Size consistency of a 2-RDM bound: 3 electrons in 4 orbitals of the radical cation of propionitrile with its C1–C2 bond stretched to 1.70 Å, far from a copy

A. C₃H₅N⁺, the radical cation of propionitrile (SMILES CCC#N, with its heavy atoms numbered from the left), with its C1–C2 bond stretched from 1.49 to 1.70 Å. Bond lengths in Å: C3–N 1.14. We keep 3 electrons in 4 localized ROHF/6-31G orbitals of the doublet, and freeze the other 26. Filled in the mean field: 1 = σ(C1–C2). Half filled: 2 = π(C3–N). Empty: 3 = σ*(C1–C2), 4 = π*(C3–N).

B is a copy of A, with orbitals 5, 6, 7 and 8.

H = Σ h_pq E_pq + ½ Σ (pq|rs)(E_pq E_rs − δ_qr E_ps), where E_pq = a_p†a_q + b_p†b_q, and a and b annihilate up and down electrons. Our bounds are for this finite model, defined by these rounded integrals, with h_pq = h_qp, (pq|rs) = (qp|rs) = (rs|pq) and all others zero. All energies are in millihartree.
h11 = −1664, h22 = −1315, h33 = −963, h44 = −947, h55 = −1664, h66 = −1315, h77 = −963, h88 = −947, h12 = 10, h13 = 56, h14 = 16, h23 = 5, h24 = −103, h34 = 48, h56 = 10, h57 = 56, h58 = 16, h67 = 5, h68 = −103, h78 = 48
(11|11) = 556, (11|22) = 254, (11|33) = 540, (11|44) = 286, (22|22) = 514, (22|33) = 222, (22|44) = 497, (33|33) = 591, (33|44) = 244, (44|44) = 543, (55|55) = 556, (55|66) = 254, (55|77) = 540, (55|88) = 286, (66|66) = 514, (66|77) = 222, (66|88) = 497, (77|77) = 591, (77|88) = 244, (88|88) = 543
(12|12) = 38, (13|13) = 136, (14|14) = 28, (23|23) = 13, (24|24) = 144, (34|34) = 8, (56|56) = 38, (57|57) = 136, (58|58) = 28, (67|67) = 13, (68|68) = 144, (78|78) = 8
(11|12) = −73, (11|13) = −31, (11|14) = −44, (11|23) = −5, (11|24) = 64, (11|34) = 25, (22|12) = 63, (22|13) = −21, (22|14) = 20, (22|23) = 24, (22|24) = −81, (22|34) = −8, (33|12) = −83, (33|13) = 21, (33|14) = −49, (33|23) = −22, (33|24) = 56, (33|34) = 18, (44|12) = 65, (44|13) = −39, (44|14) = 44, (44|23) = 24, (44|24) = −7, (44|34) = −3, (55|56) = −73, (55|57) = −31, (55|58) = −44, (55|67) = −5, (55|68) = 64, (55|78) = 25, (66|56) = 63, (66|57) = −21, (66|58) = 20, (66|67) = 24, (66|68) = −81, (66|78) = −8, (77|56) = −83, (77|57) = 21, (77|58) = −49, (77|67) = −22, (77|68) = 56, (77|78) = 18, (88|56) = 65, (88|57) = −39, (88|58) = 44, (88|67) = 24, (88|68) = −7, (88|78) = −3
(12|13) = −5, (12|14) = 25, (12|23) = 8, (12|24) = −14, (12|34) = −7, (13|14) = 4, (13|23) = −37, (13|24) = −15, (13|34) = −26, (14|23) = 1, (14|24) = 27, (14|34) = −5, (23|24) = −7, (23|34) = 6, (24|34) = 11, (56|57) = −5, (56|58) = 25, (56|67) = 8, (56|68) = −14, (56|78) = −7, (57|58) = 4, (57|67) = −37, (57|68) = −15, (57|78) = −26, (58|67) = 1, (58|68) = 27, (58|78) = −5, (67|68) = −7, (67|78) = 6, (68|78) = 11

A and B are so far apart that they don't interact, but we treat them as one system, with one electron removed, so N = 5. Does the error of a lower bound add over the two, and how cheaply can we bound the energy E of the lowest doublet to within 1, using no density matrix that covers a whole molecule? The variational 2-RDM (two-electron reduced density matrix) lower bound, or bootstrap, is a semidefinite program. Its unknowns are the one- and two-body moments (expectation values), and it minimizes ⟨H⟩ under conditions that the true state meets. The moments that it finds, the minimizer, need not be those of any state. They can be taken real, and averaged over spin rotations, the changes of orbitals' signs that leave H unchanged and a common phase of A's orbitals. For an open shell, averaging over rotations makes the program smaller but the bound weaker. We start with the sum rules ⟨N⟩ = 5, ⟨E_pq N⟩ = 5⟨E_pq⟩ and ⟨S²⟩ = ¾, and with ⟨O†O⟩ ≥ 0 for every O that removes two electrons (the P condition), adds two (Q) or moves one (G). At each step we try further conditions, going on to larger ones, up to a limit, if none gains much. We shortlist them by their results, and from that list keep the cheapest that meets the target, or else the cheapest that gains at least half as much as the best.

For orbital 1, say, α1 = a1†a1, β1 = b1†b1, α1′ = 1 − α1, n1 = E11, m1 = 2 − n1, q1 = n1 − 1, S1 is its spin, and z1, s1 and d1 project on zero, single and double occupation. A configuration lists the number of electrons in each orbital. The upper bound comes from a trial state, here an equal mixture of the two degenerate lowest doublet eigenvectors, at −6487.56. Its main configurations, with their weights rounded down, are 21002000 33.5%, 20002100 33.5%, 21001100 14.0%, 11002100 14.0%, 02002100 0.86%, 21000200 0.86%. Numbers are computed in floating point unless they are called proved. Proved bounds are rounded outwards. Unproved energies and gains can be off by 1 in their last digit, as we round them so that they add up. Working uses the printed numbers, an expectation value given without working uses the unrounded moments, and a 0 may be a small number rounded.

The best way to share the electrons is A with 2 electrons and spin 0, at −2853.38, and B with 3 electrons and spin ½, at −3634.18, or the reverse. On each alone, P, Q and G leave gaps of 0.00 and 1.72, which add up to 1.72. H has no terms that link A and B, so equally good minimizers can differ in the moments that do, and a difference or violation there may cost no energy.

Step 1. P, Q and G give −6533.10, which leaves a gap of 45.54. We show a few of the moments, rounded, in units of 10⁻³. We mostly pick ones that differ a lot from the trial state's, or that a test below depends on.
moment | meaning | trial state | minimizer
s2 | π(C3–N) of A singly occupied | 644 | 697
s6 | π(C3–N) of B singly occupied | 644 | 697
m1m5 | holes in σ(C1–C2) of A times holes in σ(C1–C2) of B | 8 | 148
m1q2 | holes in σ(C1–C2) of A times excess electrons in π(C3–N) of A | 10 | 112
m5q6 | holes in σ(C1–C2) of B times excess electrons in π(C3–N) of B | 10 | 112
q2q6 | excess electrons in π(C3–N) of A times excess electrons in π(C3–N) of B | 1 | 101
E31² | a pair from σ(C1–C2) of A to σ*(C1–C2) of A | −139 | −175
Against the trial state, the minimizer changes the terms of H that move no electrons by −19.7. Among the others, it saves most on moving a pair from σ(C1–C2) of A to σ*(C1–C2) of A (−4.9), then a pair from σ(C1–C2) of B to σ*(C1–C2) of B (−4.9), then an electron from π(C3–N) of A to π*(C3–N) of A (−1.6).

From the trial state to the minimizer, A's mean number of electrons goes 2.5000 → 2.5000, its variance 0.2500 → 0.0252 and its squared spin 0.3750 → 0.4513. A's energy changes by −22.77, and B's by −22.77.

At each step we separately build a bound on each molecule's own energy, and may reserve a numbered test for one of them, even if other kinds of test promise more. To find the other numbered tests, we scan thousands of simple inequalities at the minimizer, and pick a few that it breaks, favouring short ones with a large estimated gain.

(1) An odd number of electrons in σ(C1–C2) of A and σ*(C1–C2) of A leaves a net spin. With Y = m1 − 2 q2 − n3 − 1 and T = S1 + S3, Y + 2Tz is odd, so its square is at least 1, and averaging over rotations gives 3Y² + 4T² ≥ 3.
⟨Y²⟩ = ⟨5 − m1 + 4 q2 + 3 n3 + 2 z1 − 4 s2 + 2 d3 − 4 m1q2 − 2 m1n3 + 4 q2n3⟩ = 5000 − 263 + 4(−278) + 3(25) + 2(31) − 4(697) + 2(11) − 4(112) − 2(49) + 4(−16) = 386
⟨T²⟩ = ⟨¾ s1 + ¾ s3 + 2 S1·S3⟩ = ¾(202) + ¾(3) + 2(0) ≈ 154
⟨3Y² + 4T² − 3⟩ = 3(386) + 4(154) − 3000 = −1226, which is impossible. The trial state gives 62.

(2) X = m5 − q6 − n7 − n8, or 3 less the electrons in molecule B, takes integer values, so X² ≥ X.
⟨X⟩ = ⟨m5 − q6 − n7 − n8⟩ = 263 − (−278) − 25 − 15 = 501
⟨X²⟩ = ⟨1 + m5 + n7 + n8 + 2 z5 − s6 + 2 d7 + 2 d8 − 2 m5q6 − 2 m5n7 − 2 m5n8 + 2 q6n7 + 2 q6n8 + 2 n7n8⟩ = 1000 + 263 + 25 + 15 + 2(31) − 697 + 2(11) + 2(4) − 2(112) − 2(49) − 2(26) + 2(−16) + 2(−10) + 2(2) = 276
⟨½X(X − 1)⟩ = ½(276) − ½(501) = −112.5, which is impossible. The trial state gives 0.

(3) Let F be the part of H on molecule B.
Diagonalizing it for each number of electrons and spin that can occur there, and rounding down to eighths, shows that F is at least: (0, 0) 0, (1, ½) −1669.125, (2, 0) −2853.5, (2, 1) −2776.125, (3, ½) −3634.25, (3, 3/2) −3174.75, (4, 0) −4020, (4, 1) −3730.5, (4, 2) −3213, (5, ½) −3641.625, (5, 3/2) −3243.375, (6, 0) −2930.375, (6, 1) −2861.25, (7, ½) −1720.25, (8, 0) −136.
With X = n5 + n6 + n7 + n8 − 2, it follows that F ≥ L = −2853.5 − 781 X. This is a subsystem constraint.
As plain numbers, the minimizer has ⟨F⟩ = −3266.55 and ⟨X⟩ = 0.5, so ⟨F − L⟩ = −3266.55 + 2853.5 + 781(0.5) = −22.55, which is impossible. The trial state gives 0.22.

Erdahl's T1 condition is ⟨O†O + OO†⟩ ≥ 0 for any sum O of products of three annihilators. The three-body terms cancel. T2 is like T1, but for products of a creator followed by two annihilators. T2′ extends T2 by letting each of its two squares add its own single annihilators, on any of the same orbitals, to O. Braces limit O to some orbitals. Three sets in braces give the orbitals for each of O's three factors. Doublet or quartet limits O to that spin. We can ask that a few orbitals have a positive reduced density matrix, with only the electron numbers and spins that the other orbitals can complete. Its higher moments are new unknowns, shared with any other condition on those orbitals. The Brillouin conditions are ⟨[H, E_pq]⟩ = 0, which holds in any eigenstate.
A condition's cost is its number of Lagrange multipliers: one for an equation or inequality, and r(r + 1)/2 for each spin block with r rows, which makes 6304 for P, Q and G. Its least eigenvalue is that of its matrix at the current minimizer, in the moments' units, with a row for each distinct product of operators. Its gain is the rise in the bound when we add it and solve again. A density matrix has a row for each allowed state. Higher moments are chosen to make the least eigenvalue as large as possible, even where kept conditions share them.
We usually include T1 or T2 on one whole molecule, drawn at random. To search for good orbitals for another condition, we estimate the gains of many choices, solve with up to three of the most promising, and list the best. Other candidates may just take the orbitals of a numbered test. In all we solve with 12 conditions, and list 11.
condition | cost | least eigenvalue | gain
(1) alone | 1 | – | 13.22
(3) alone | 1 | – | 22.55
(2) alone | 1 | – | 37.00
Brillouin conditions | 28 | – | 0.00
density matrix of {1,2,3} | 104 | −3.7 | 17.88
doublet T1 on {1,5}{2,6}{1,2,5,6} | 136 | −53 | 17.91
T1 on {1,5}{2,6}{1,2,5,6} | 146 | −53 | 17.91
T1 on {5,6,7,8} | 220 | −58 | 25.17
T1 on {1,2,3,4} | 220 | −58 | 25.17
density matrices of {1,2,3}, {1,2,4} and {5,6,8} | 312 | −3.7 | 36.90
T2′ on {5,7}†{5,6,7}{5,6,8} | 744 | −3.5 | 0.28
Nothing comes from the Brillouin conditions, since P, Q and G are the same in any orbitals, so that no rotation of the minimizer can lower its energy. We keep (2) alone, and the gap falls to 8.54.

Step 2. The unit is now 10⁻⁴.
moment | meaning | trial state | minimizer
m1q2 | holes in σ(C1–C2) of A times excess electrons in π(C3–N) of A | 97 | 239
m5q6 | holes in σ(C1–C2) of B times excess electrons in π(C3–N) of B | 97 | 239
S2·S6 | spin correlation of π(C3–N) of A and π(C3–N) of B | 0 | 130
E21 | an electron from σ(C1–C2) of A to π(C3–N) of A | 2697 | 2999
E21m1 | an electron from σ(C1–C2) of A to π(C3–N) of A, times holes in σ(C1–C2) of A | −513 | −610

A's mean number of electrons goes 2.5000 → 2.5000, its variance 0.2500 → 0.2500 and its squared spin 0.3750 → 0.3548. A's energy changes by −4.27, and B's by −4.27.

(4) This tests the amplitude for moving an electron from σ(C1–C2) of A to π(C3–N) of A with the T2 operators u = b2†a1a3, v = b1†a1a3 and w = b2†a2a3, writing (u,v) for ⟨u†v + vu†⟩.
(u,u) = ⟨α1β2′α3 + α1′β2α3′⟩ = ⟨¼ m1 + ¼ n3 + ¼ m1q2 − ¼ m1n3 − ¼ q2n3 + ⅓ S1·S2 + ⅓ S1·S3 + ⅓ S2·S3⟩ = ¼(1931) + ¼(197) + ¼(239) − ¼(384) − ¼(47) + ⅓(−1144) + ⅓(−4) + ⅓(−5) ≈ 100
(v,v) = ⟨α1β1′α3 + α1′β1α3′⟩ = ⟨½ m1 − z1 + ⅔ S1·S3⟩ = ½(1931) − 212 + ⅔(−4) ≈ 751
(w,w) = ⟨α2β2′α3 + α2′β2α3′⟩ = ⟨½ s2 + ⅔ S2·S3⟩ = ½(6370) + ⅔(−5) ≈ 3182
(u,v) = ⟨b2†b1α1′ − b2†b1α3⟩ = ⟨½ E21m1 − ⅓ E21n3 − ⅙ E31E23⟩ = ½(−610) − ⅓(33) − ⅙(−2) ≈ −316
(u,w) = ⟨−a2†a1β2 + a2†a1α3⟩ = ⟨−½ E21n2 + ⅙ E21n3 − ⅙ E31E23⟩ = −½(−279) + ⅙(33) − ⅙(−2) ≈ 145
(v,w) = ⟨−a1†b2†b1a2⟩ = ⟨⅔ S1·S2⟩ = ⅔(−1144) ≈ −763
For O = 10u + 5v + w, (O,O) = 100(100) + 25(751) + 3182 + 100(−316) + 20(145) + 10(−763) = −4373, which is impossible. The trial state gives 2851.

(5) X = m5 − q6 − n8, or 3 less the electrons in σ(C1–C2) of B, π(C3–N) of B and π*(C3–N) of B, takes integer values, so X² ≥ X.
⟨X⟩ = ⟨m5 − q6 − n8⟩ = 1931 − (−3393) − 127 = 5197
⟨X²⟩ = ⟨1 + m5 + n8 + 2 z5 − s6 + 2 d8 − 2 m5q6 − 2 m5n8 + 2 q6n8⟩ = 10000 + 1931 + 127 + 2(212) − 6370 + 2(32) − 2(239) − 2(208) + 2(−87) = 5108
⟨½X(X − 1)⟩ = ½(5108) − ½(5197) = −44.5, which is impossible. The trial state gives 96. Mixing in 44.5/140.5 ≈ 32% of the trial state would repair it, so alone it can close at most that much of the gap.

(6) An odd number of electrons in molecule A leaves a net spin. With Y = m1 − q2 − n3 − n4 and T = S1 + S2 + S3 + S4, Y + 2Tz is odd, so 3Y² + 4T² ≥ 3.
⟨Y²⟩ = ⟨1 + m1 + n3 + n4 + 2 z1 − s2 + 2 d3 + 2 d4 − 2 m1q2 − 2 m1n3 − 2 m1n4 + 2 q2n3 + 2 q2n4 + 2 n3n4⟩ = 10000 + 1931 + 197 + 127 + 2(212) − 6370 + 2(93) + 2(32) − 2(239) − 2(384) − 2(208) + 2(47) + 2(−87) + 2(91) = 4999
⟨T²⟩ = ⟨¾ s1 + ¾ s2 + ¾ s3 + ¾ s4 + 2 S1·S2 + 2 S1·S3 + 2 S1·S4 + 2 S2·S3 + 2 S2·S4 + 2 S3·S4⟩ = ¾(1507) + ¾(6370) + ¾(10) + ¾(64) + 2(−1144) + 2(−4) + 2(−28) + 2(−5) + 2(−26) + 2(0) ≈ 3549
⟨3Y² + 4T² − 3⟩ = 3(4999) + 4(3549) − 30000 = −807, which is impossible. The trial state gives 0.

We solve with 16 conditions, and list 12. From a long list like this one we also drop some at random, but never the best of all.
condition | cost | least eigenvalue | gain
(6) alone | 1 | – | 0.33
(5) alone | 1 | – | 0.07
(4) with any coefficients | 6 | −37 | 0.37
Brillouin conditions | 28 | – | 0.00
density matrix of {5,6,7} | 104 | −6.3 | 1.49
density matrix of {5,6,8} | 104 | −6.4 | 1.42
doublet T1 on {1,4}{1,2,3}{2,3,4} | 171 | −89 | 1.85
density matrices of {1,2,4}, {5,6,7} and {5,6,8} | 312 | −6.4 | 4.07
density matrices of {1,2,3}, {1,2,4} and {5,6,8} | 312 | −6.4 | 4.07
(4) for every choice of orbitals | 336 | – | 0.67
T2′ on {5,6,7,8}†{5,6}{6,7} | 744 | −73 | 2.06
T2 on {5,6,7,8} | 2380 | −84 | 3.09
We keep the density matrices of {1,2,4}, {5,6,7} and {5,6,8}, and the gap falls to 4.47.

Step 3.
moment | meaning | trial state | minimizer
m1m5 | holes in σ(C1–C2) of A times holes in σ(C1–C2) of B | 83 | 494
m1n3 | holes in σ(C1–C2) of A times electrons in σ*(C1–C2) of A | 263 | 380
S2·S6 | spin correlation of π(C3–N) of A and π(C3–N) of B | 0 | 115
E31² | a pair from σ(C1–C2) of A to σ*(C1–C2) of A | −1387 | −1577
E21m1 | an electron from σ(C1–C2) of A to π(C3–N) of A, times holes in σ(C1–C2) of A | −513 | −551

A's mean number of electrons goes 2.5000 → 2.5123, its variance 0.2500 → 0.2498 and its squared spin 0.3750 → 0.3749. A's energy changes by −12.25, and B's by +7.78.

(7) This tests the amplitude for moving an electron from σ(C1–C2) of A to π(C3–N) of A with the T1 operators u = a1b1a3, v = a1b2a3, w = a1a3b4 and x = b1a3a4.
(u,u) = ⟨α1β1α3 + α1′β1′α3′⟩ = ⟨½ n3 + z1 − ½ m1n3⟩ = 97
(v,v) = ⟨α1β2α3 + α1′β2′α3′⟩ = ⟨¼ m1 + ¼ n3 − ¼ m1q2 − ¼ m1n3 + ¼ q2n3 − ⅓ S1·S2 + ⅓ S1·S3 − ⅓ S2·S3⟩ = 761
(w,w) = ⟨α1α3β4 + α1′α3′β4′⟩ = ⟨½ m1 − ¼ m1n3 − ¼ m1n4 + ¼ n3n4 + ⅓ S1·S3 − ⅓ S1·S4 − ⅓ S3·S4⟩ = 831
(x,x) = ⟨β1α3α4 + β1′α3′α4′⟩ = ⟨½ m1 − ¼ m1n3 − ¼ m1n4 + ¼ n3n4 − ⅓ S1·S3 − ⅓ S1·S4 + ⅓ S3·S4⟩ = 835
(u,v) = ⟨−b2†b1α1′ + b2†b1α3⟩ = ⟨−½ E21m1 + ⅓ E21n3 + ⅙ E31E23⟩ = 288
(u,w) = ⟨b4†b1α1′ − b4†b1α3⟩ = ⟨½ E41m1 − ⅓ E41n3 − ⅙ E31E43⟩ = −105
(u,x) = ⟨−a4†a1β1′ + a4†a1α3⟩ = ⟨−½ E41m1 + ⅙ E41n3 − ⅙ E31E43⟩ = 106
(v,w) = ⟨b4†b2α1′ − b4†b2α3⟩ = ⟨⅓ E42m1 − ⅓ E42n3 − ⅙ E41E12 − ⅙ E32E43⟩ = 56
(v,x) = ⟨a4†b1†b2a1⟩ = ⟨−⅙ E42m1 + ⅓ E41E12⟩ = 100
(w,x) = ⟨−a1†b4†b1a4⟩ = ⟨⅔ S1·S4⟩ = −14
For O = 13u − 5v + 2w − x, (O,O) = 169(97) + 25(761) + 4(831) + 835 − 130(288) + 52(−105) − 26(106) − 20(56) + 10(100) − 4(−14) = −6143, which is impossible. The trial state gives 1260. So alone it can close at most 6143/7403 ≈ 83% of the gap.

We solve with 13 conditions, and list 9.
condition | cost | least eigenvalue | gain
(7) alone | 1 | – | 0.81
(7) with any coefficients | 10 | −31 | 0.93
density matrix of {1,2,3} | 104 | −2.8 | 0.85
doublet T1 on {5,7}{5,6,8}{6,7,8} | 171 | −22 | 0.92
T1 on {5,7}{5,6,8}{6,7,8} | 181 | −22 | 0.92
T1 on {5,6,7,8} | 220 | −23 | 0.98
T2′ on {1,2,4}†{3}{1,4} | 231 | −26 | 0.52
density matrices of {1,2,3}, {1,3,4} and {5,7,8} | 312 | −2.8 | 1.80
density matrices of {1,2,3}, {1,2,4} and {5,6,8} | 312 | −2.8 | 0.85
We keep (7) with any coefficients, and the gap falls to 3.54.

Step 4.
moment | meaning | trial state | minimizer
q2 | excess electrons in π(C3–N) of A | −3376 | −2918
m5n7 | holes in σ(C1–C2) of B times electrons in σ*(C1–C2) of B | 263 | 297
S2·S6 | spin correlation of π(C3–N) of A and π(C3–N) of B | 0 | 115
E65 | an electron from σ(C1–C2) of B to π(C3–N) of B | 2697 | 3094
E65m5 | an electron from σ(C1–C2) of B to π(C3–N) of B, times holes in σ(C1–C2) of B | −513 | −618
Against the trial state, the minimizer changes the terms of H that move no electrons by +6.4. Among the others, it saves most on moving an electron from σ(C1–C2) of B to π(C3–N) of B (−7.6).

A's mean number of electrons goes 2.5000 → 2.5679, its variance 0.2500 → 0.2454 and its squared spin 0.3750 → 0.4243. A's energy changes by −54.796, and B's by +51.253.

(8) This tests the amplitude for moving an electron from σ(C1–C2) of B to π(C3–N) of B with the T1 operators u = a5b5a7, v = a5b6a7, w = a5a7b8 and x = b5a7a8.
(u,u) = ⟨α5β5α7 + α5′β5′α7′⟩ = ⟨½ n7 + z5 − ½ m5n7⟩ = 130
(v,v) = ⟨α5β6α7 + α5′β6′α7′⟩ = ⟨¼ m5 + ¼ n7 − ¼ m5q6 − ¼ m5n7 + ¼ q6n7 − ⅓ S5·S6 + ⅓ S5·S7 − ⅓ S6·S7⟩ = 877
(w,w) = ⟨α5α7β8 + α5′α7′β8′⟩ = ⟨½ m5 − ¼ m5n7 − ¼ m5n8 + ¼ n7n8 + ⅓ S5·S7 − ⅓ S5·S8 − ⅓ S7·S8⟩ = 973
(x,x) = ⟨β5α7α8 + β5′α7′α8′⟩ = ⟨½ m5 − ¼ m5n7 − ¼ m5n8 + ¼ n7n8 − ⅓ S5·S7 − ⅓ S5·S8 + ⅓ S7·S8⟩ = 975
(u,v) = ⟨−b6†b5α5′ + b6†b5α7⟩ = ⟨−½ E65m5 + ⅓ E65n7 + ⅙ E75E67⟩ = 317
(u,w) = ⟨b8†b5α5′ − b8†b5α7⟩ = ⟨½ E85m5 − ⅓ E85n7 − ⅙ E75E87⟩ = −132
(u,x) = ⟨−a8†a5β5′ + a8†a5α7⟩ = ⟨−½ E85m5 + ⅙ E85n7 − ⅙ E75E87⟩ = 132
(v,w) = ⟨b8†b6α5′ − b8†b6α7⟩ = ⟨⅓ E86m5 − ⅓ E86n7 − ⅙ E85E56 − ⅙ E76E87⟩ = 66
(v,x) = ⟨a8†b5†b6a5⟩ = ⟨−⅙ E86m5 + ⅓ E85E56⟩ = 123
(w,x) = ⟨−a5†b8†b5a8⟩ = ⟨⅔ S5·S8⟩ = −18
For O = 14u − 5v + 2w − x, (O,O) = 196(130) + 25(877) + 4(973) + 975 − 140(317) + 56(−132) − 28(132) − 20(66) + 10(123) − 4(−18) = −3214, which is impossible. The trial state gives 1258.

We solve with 9 conditions, and list 6.
condition | cost | least eigenvalue | gain
T1 on {5}{7}{5,6,8} | 18 | −15 | 0.45
T1 on {7}{5,6,8}{5,6,7,8} | 84 | −21 | 0.85
doublet T1 on {6,7}{5,6,8}{5,7,8} | 171 | −22 | 0.97
T1 on {5,6,7,8} | 220 | −23 | 1.01
density matrices of {1,2,3}, {1,3,4} and {5,7,8} | 312 | −1.3 | 1.20
T2′ on {1,2,4}†{1,3}{3,4} | 480 | −16 | 0.30
We keep T1 on {7}{5,6,8}{5,6,7,8}, and the gap falls to 2.69.

Step 5. The unit is now 10⁻⁵.
moment | meaning | trial state | minimizer
m1m5 | holes in σ(C1–C2) of A times holes in σ(C1–C2) of B | 827 | 4366
n7n8 | electrons in σ*(C1–C2) of B times electrons in π*(C3–N) of B | 15 | 271
S2·S6 | spin correlation of π(C3–N) of A and π(C3–N) of B | 0 | 1228
E65 | an electron from σ(C1–C2) of B to π(C3–N) of B | 26974 | 28976
E86m5 | an electron from π(C3–N) of B to π*(C3–N) of B, times holes in σ(C1–C2) of B | 3938 | 4401

A's mean number of electrons goes 2.5000 → 2.5299, its variance 0.2500 → 0.2491 and its squared spin 0.3750 → 0.3957. A's energy changes by −25.09, and B's by +22.40.

(9) This tests the amplitude for moving an electron from π(C3–N) of B to π*(C3–N) of B with the T2 operators u = b8†a5b7, v = b6†a5b7, w = b8†a6b6 and x = b6†b7a8.
(u,u) = ⟨α5β7β8′ + α5′β7′β8⟩ = ⟨½ n7 − ¼ m5n7 + ¼ m5n8 − ¼ n7n8 − ⅓ S5·S7 + ⅓ S5·S8 − ⅓ S7·S8⟩ = 295
(v,v) = ⟨α5β6′β7 + α5′β6β7′⟩ = ⟨¼ m5 + ¼ n7 + ¼ m5q6 − ¼ m5n7 − ¼ q6n7 + ⅓ S5·S6 − ⅓ S5·S7 − ⅓ S6·S7⟩ = 1197
(w,w) = ⟨α6β6β8′ + α6′β6′β8⟩ = ⟨½ + ½ q6 − ½ s6 − ½ q6n8⟩ = 1291
(x,x) = ⟨β6′β7α8 + β6β7′α8′⟩ = ⟨½ + ½ q6 − ¼ n7 − ¼ n8 − ¼ q6n7 − ¼ q6n8 + ¼ n7n8 − ⅓ S6·S7 + ⅓ S6·S8 − ⅓ S7·S8⟩ = 31827
(u,v) = ⟨b8†b6α5′ − b8†b6β7⟩ = ⟨⅓ E86m5 − ⅙ E86n7 − ⅙ E85E56 + ⅙ E76E87⟩ = 605
(u,w) = ⟨a5†b7†b6a6⟩ = ⟨½ E56E76⟩ = 158
(u,x) = ⟨a8†b8†b6a5⟩ = ⟨½ E85E86⟩ = −1510
(v,w) = 0
(v,x) = ⟨a8†a5β6 − a8†a5β7⟩ = ⟨⅓ E85 + ⅓ E85q6 − ⅓ E85n7 + ⅙ E65E86 − ⅙ E75E87⟩ = −723
(w,x) = 0
For O = 20u − 9v − 2w + x, (O,O) = 400(295) + 81(1197) + 4(1291) + 31827 − 360(605) − 80(158) + 40(−1510) + 36(0) − 18(−723) − 4(0) = −25878, which is impossible. The trial state gives 43594.

A triangle inequality says that the probabilities of an occupation pattern on three spin orbitals and of its opposite have a nonnegative sum.
We solve with 23 conditions, and list 12.
condition | cost | least eigenvalue | gain
(9) with any coefficients | 10 | −59 | 0.06
density matrix of {5,7,8} | 104 | −8.1 | 0.35
doublet T1 on {2,3}{1,2,4}{1,3,4} | 171 | −211 | 0.57
T1 on {5,6,7,8} | 220 | −61 | 0.16
T1 on {1,2,3,4} | 220 | −230 | 0.59
T2 on {6,8}†{6,7}{5,6,8} | 308 | −93 | 0.20
T2 on {1,2,4}†{3,4}{1,2,3} | 681 | −177 | 0.42
T1 on {1,2,3,4,7} | 875 | −230 | 0.59
all triangle inequalities | 1120 | −42 | 0.00
T2 on {1,2,3,4}†{1,2,3}{2,3,4} | 1896 | −212 | 0.83
T1 on {1,2,3,4,5,7} | 2695 | −230 | 0.59
T2′ on {1,2,3,4} | 2928 | −296 | 1.47
The last addition has cut the gain of T1 on {5,6,7,8} from 1.01 to 0.16. We keep T2 on {1,2,3,4}†{1,2,3}{2,3,4}, and the gap falls to 1.86.

Step 6. The unit is now 10⁻⁴.
moment | meaning | trial state | minimizer
m1m5 | holes in σ(C1–C2) of A times holes in σ(C1–C2) of B | 83 | 433
m5n7 | holes in σ(C1–C2) of B times electrons in σ*(C1–C2) of B | 263 | 288
S2·S6 | spin correlation of π(C3–N) of A and π(C3–N) of B | 0 | 136
E21 | an electron from σ(C1–C2) of A to π(C3–N) of A | 2697 | 2813
E86n7 | an electron from π(C3–N) of B to π*(C3–N) of B, times electrons in σ*(C1–C2) of B | 2 | −26

A's mean number of electrons goes 2.5000 → 2.4862, its variance 0.2500 → 0.2498 and its squared spin 0.3750 → 0.3624. A's energy changes by +9.93, and B's by −11.79.

(10) This tests the amplitude for moving an electron from π(C3–N) of B to π*(C3–N) of B with the T2 operators u = b8†a5b7, v = b6†a5b7, w = b5†a5b7 and x = b8†a6b7.
(u,u) = ⟨α5β7β8′ + α5′β7′β8⟩ = ⟨½ n7 − ¼ m5n7 + ¼ m5n8 − ¼ n7n8 − ⅓ S5·S7 + ⅓ S5·S8 − ⅓ S7·S8⟩ = 28
(v,v) = ⟨α5β6′β7 + α5′β6β7′⟩ = ⟨¼ m5 + ¼ n7 + ¼ m5q6 − ¼ m5n7 − ¼ q6n7 + ⅓ S5·S6 − ⅓ S5·S7 − ⅓ S6·S7⟩ = 111
(w,w) = ⟨α5β5′β7 + α5′β5β7′⟩ = ⟨½ m5 − z5 − ⅔ S5·S7⟩ = 739
(x,x) = ⟨α6β7β8′ + α6′β7′β8⟩ = ⟨¼ n7 + ¼ n8 + ¼ q6n7 − ¼ q6n8 − ¼ n7n8 − ⅓ S6·S7 + ⅓ S6·S8 − ⅓ S7·S8⟩ = 55
(u,v) = ⟨b8†b6α5′ − b8†b6β7⟩ = ⟨⅓ E86m5 − ⅙ E86n7 − ⅙ E85E56 + ⅙ E76E87⟩ = 57
(u,w) = ⟨b8†b5α5′ − b8†b5β7⟩ = ⟨½ E85m5 − ⅙ E85n7 + ⅙ E75E87⟩ = −103
(u,x) = ⟨a6†a5β7 − a6†a5β8⟩ = ⟨⅓ E65n7 − ⅓ E65n8 + ⅙ E75E67 − ⅙ E85E68⟩ = 25
(v,w) = ⟨b6†b5α5′ − b6†b5β7⟩ = ⟨½ E65m5 − ⅙ E65n7 + ⅙ E75E67⟩ = −260
(v,x) = ⟨−a5†b8†b6a6⟩ = ⟨−½ E56E86⟩ = 38
(w,x) = ⟨−a5†b8†b5a6⟩ = ⟨⅙ E86m5 − ⅓ E85E56⟩ = −103
For O = 6u − 5v − w − x, (O,O) = 36(28) + 25(111) + 739 + 55 − 60(57) − 12(−103) − 12(25) + 10(−260) + 10(38) + 2(−103) = −333, which is impossible. The trial state gives 587.

We solve with 8 conditions, and list 7.
condition | cost | least eigenvalue | gain
(10) with any coefficients | 10 | −5.3 | 0.04
density matrices of {1,2,3}, {2,6,7}, {5,7,8} and {6,7,8} | 416 | −0.79 | 0.58
density matrix of {2,5,7,8} | 847 | −0.23 | 0.35
T2 on {5,6,7,8} | 2380 | −17 | 0.69
T2 on {1,2,3,4} | 2380 | −2.4 | 0.13
T2′ on {5,6,7,8} | 2928 | −18 | 0.92
T2′ on {1,2,3,4} | 2928 | −13 | 0.64
We keep T2′ on {5,6,7,8}, and the gap falls to 0.94.

In place of our additions, the density matrices of {1,2,3,4} and {5,6,7,8} would treat each molecule exactly, cost 1694 and leave 0.00. Since H conserves A's number of electrons, we could also fix it with further sum rules, and take the least of the bounds for all possible numbers. For those nearest the trial state's, P, Q and G alone then give −5689.53 for 1, −6489.39 for 2, −6489.39 for 3 and −5689.53 for 4.

Our six additions cost 5231, and meet the target. Leaving out each addition in turn would lose 2.97, 0.79, 0.22, 0.25, 0.88 and 0.92. For comparison, P, Q and G would leave 7.88 with all of T1 at a cost of 15792, or 38.66 with all of T2′ at a cost of 164856.

For the member of the multiplet with Sz = S, which S₊ annihilates, instead of the average over rotations, P, Q and G alone would cost 18200 and leave an energy gap of 31.15.

For the conditions that we kept, the Lagrange multipliers write H as a constant plus terms with nonnegative expectation values (a sum-of-squares certificate, too long to print). Rounding them and the trial state, checking in exact arithmetic and rounding the result outwards proves −6488.51 ≤ E ≤ −6487.55.
Evaluating the certificate in the trial state shows where the remaining gap is, rounded so as to add up: 0.04 in P, 0.14 in Q, 0.10 in G, 0.17 in the density matrices of {1,2,4}, {5,6,7} and {5,6,8}, 0.18 in (7) with any coefficients, 0.02 in T1 on {7}{5,6,8}{5,6,7,8}, 0.25 in T2 on {1,2,3,4}†{1,2,3}{2,3,4} and 0.04 in T2′ on {5,6,7,8}. The other condition has under 0.01.